SU(3) electrons at fillings 1/5, 3/5 and 4/3 of the lowest Landau level, near a weaker dielectric

Electrons with three degenerate flavours on the infinite plane are confined to the lowest Landau level, with ν particles per flux quantum. Lengths are in magnetic lengths ℓ, and energies in e²/ℓ. A half-space with 0.25 times the host's permittivity begins at distance 0.6, which gives each unit charge an image 0.6. The pair potential is v(r) = 1/r + 0.6/√(r² + 1.44), with transform v̂(k) = 2π(1 + 0.6 exp(−1.2k))/k. We bound ε, the least interaction energy per particle less the uniform mean field, over all flavour states, in this projected model.

Bounds are rounded outwards: lower ones and their terms down, and upper ones (the trial states' energies) up. Gaps and percentages come from the printed numbers.

The guiding centres Rⱼ have a structure factor s = ⟨|Σⱼ exp(ik·Rⱼ)|²⟩/N ≥ 0, averaged over angles and without the mean density's peak. Write x = k² and [f] = ∫s f exp(−x/2) dx. A particle has on average aₘ = 2ν − 2(−1)ᵐ + [Lₘ] ≥ 0 partners of relative angular momentum m, with Laguerre's Lₘ(x). Swapping a pair's flavours gives −(−1)ᵐ, so the SU(3) generators' structure factor, also nonnegative, has moments [Lₘ]′ = 16/3 − (4/3)aₘ for even m and −16/3 + (2/3)aₘ for odd m. With U = v̂/(4π), ε = ε₀ + [U]/2, where ε₀ = −½∫U exp(−x/2) dx = −0.80443, rounded down. Since s ≥ 0, any W ≤ U has [W] ≤ [U], and any Y ≥ 0 has [Y] ≥ 0. A certificate is a W whose moment the constraints bound from below. Interval arithmetic proves each inequality for all x > 0.

ν = 1/5.
W = 0.578L₀ + 0.14L₁ + 0.043L₂ + 0.013L₃ = 0.774 − 0.265x + 0.082x²/2 − 0.013x³/6 ≤ U

x | 0.5 | 1 | 1.8 | 4 | 7.6 | 10 | 15
U | 0.8887 | 0.5904 | 0.4174 | 0.2636 | 0.1854 | 0.1602 | 0.1298
W | 0.6515 | 0.5478 | 0.4172 | 0.2313 | 0.1770 | 0.0573 | −1.289

So [W] = 0.936 − 1.548ν + 0.578a₀ + 0.14a₁ + 0.043a₂ + 0.013a₃, and ε ≥ −0.80443 + 0.31320 = −0.49123.

ν = 3/5.
W = 0.336L₀ + 0.026L₁ = 0.362 − 0.026x ≤ U

x | 0.5 | 1 | 2 | 5 | 7 | 10 | 15
U | 0.8887 | 0.5904 | 0.3924 | 0.2328 | 0.1937 | 0.1602 | 0.1298
W | 0.3490 | 0.3360 | 0.3100 | 0.2320 | 0.1800 | 0.1020 | −0.0280

So [W] = 0.62 − 0.724ν + 0.336a₀ + 0.026a₁, and ε ≥ −0.8045 + 0.0928 = −0.7117.

ν = 4/3. No short certificate was found that gains much.

Upper bounds come from Hartree–Fock states with full flavours and one partly filled. Uniform occupation f of a flavour gives its particles fε₀.

State | ν = 1/5 | ν = 3/5 | ν = 4/3
uniform occupation | −0.1608 | −0.482 | −0.670
stripes | −0.4017 (period 5.2) | −0.622 (period 4.2) | −0.727 (period 4.4)
triangular Wigner crystal | −0.4562 | −0.642 (of holes) | −0.736
triangular crystal of 2-particle bubbles | −0.3500 | −0.623 (of holes) | −0.725

Optimized lower bounds follow, first from the pair constraints up to a given m, and last with one group of them left out.

Constraints | ν = 1/5 | ν = 3/5 | ν = 4/3 | Time
s ≥ 0 alone | −0.8045 | −0.805 | −0.805 | –
m ≤ 1 | −0.5287 | −0.712 | −0.805 | 0.05 s
m ≤ 3 | −0.4904 | −0.712 | −0.805 | 0.05 s
m ≤ 5 | −0.4808 | −0.711 | −0.805 | 0.07 s
m ≤ 7 | −0.4792 | −0.711 | −0.805 | 0.09 s
m ≤ 11 | −0.4792 | −0.711 | −0.805 | 0.1 s
m ≤ 15 | −0.4790 | −0.711 | −0.805 | 0.2 s
m ≤ 19 | −0.4789 | −0.711 | −0.805 | 0.2 s
m ≤ 18 without aₘ ≥ 0 | −0.8045 | −0.805 | −0.805 | –
m ≤ 19 without the flavour channel | −0.4789 | −0.711 | −0.805 | –

With gaps relative to the best trial energy:
At ν = 1/5, −0.4789 ≤ ε ≤ −0.4562 (5.0%); at maximal polarization, the pair constraints of the one partly filled flavour give ε ≥ −0.4787.
At ν = 3/5, −0.711 ≤ ε ≤ −0.642 (11%); at maximal polarization, the pair constraints of the one partly filled flavour give ε ≥ −0.682.
At ν = 4/3, −0.805 ≤ ε ≤ −0.736 (9.4%); at maximal polarization, the pair constraints of the one partly filled flavour give ε ≥ −0.749.

The first amplitudes at the relaxations' optima are uncertified, and 0 means under 0.0005. They're left out for ν = 4/3.

m | 0 | 1 | 2 | 3 | 4 | 5 | 6 | 7
pseudopotential Vₘ | 1.19 | 0.665 | 0.513 | 0.433 | 0.381 | 0.344 | 0.316 | 0.294
ν = 1/5: aₘ with pair constraints | 0 | 0 | 0 | 0 | 0 | 0 | 0 | 0
in the best trial state | 0 | 0.01 | 0 | 0.17 | 0 | 0.71 | 0 | 1.38
ν = 3/5: aₘ with pair constraints | 0 | 0 | 2.41 | 3.68 | 0 | 0 | 0 | 0
in the best trial state | 0 | 1.72 | 0 | 2.67 | 0 | 2.74 | 0 | 2.19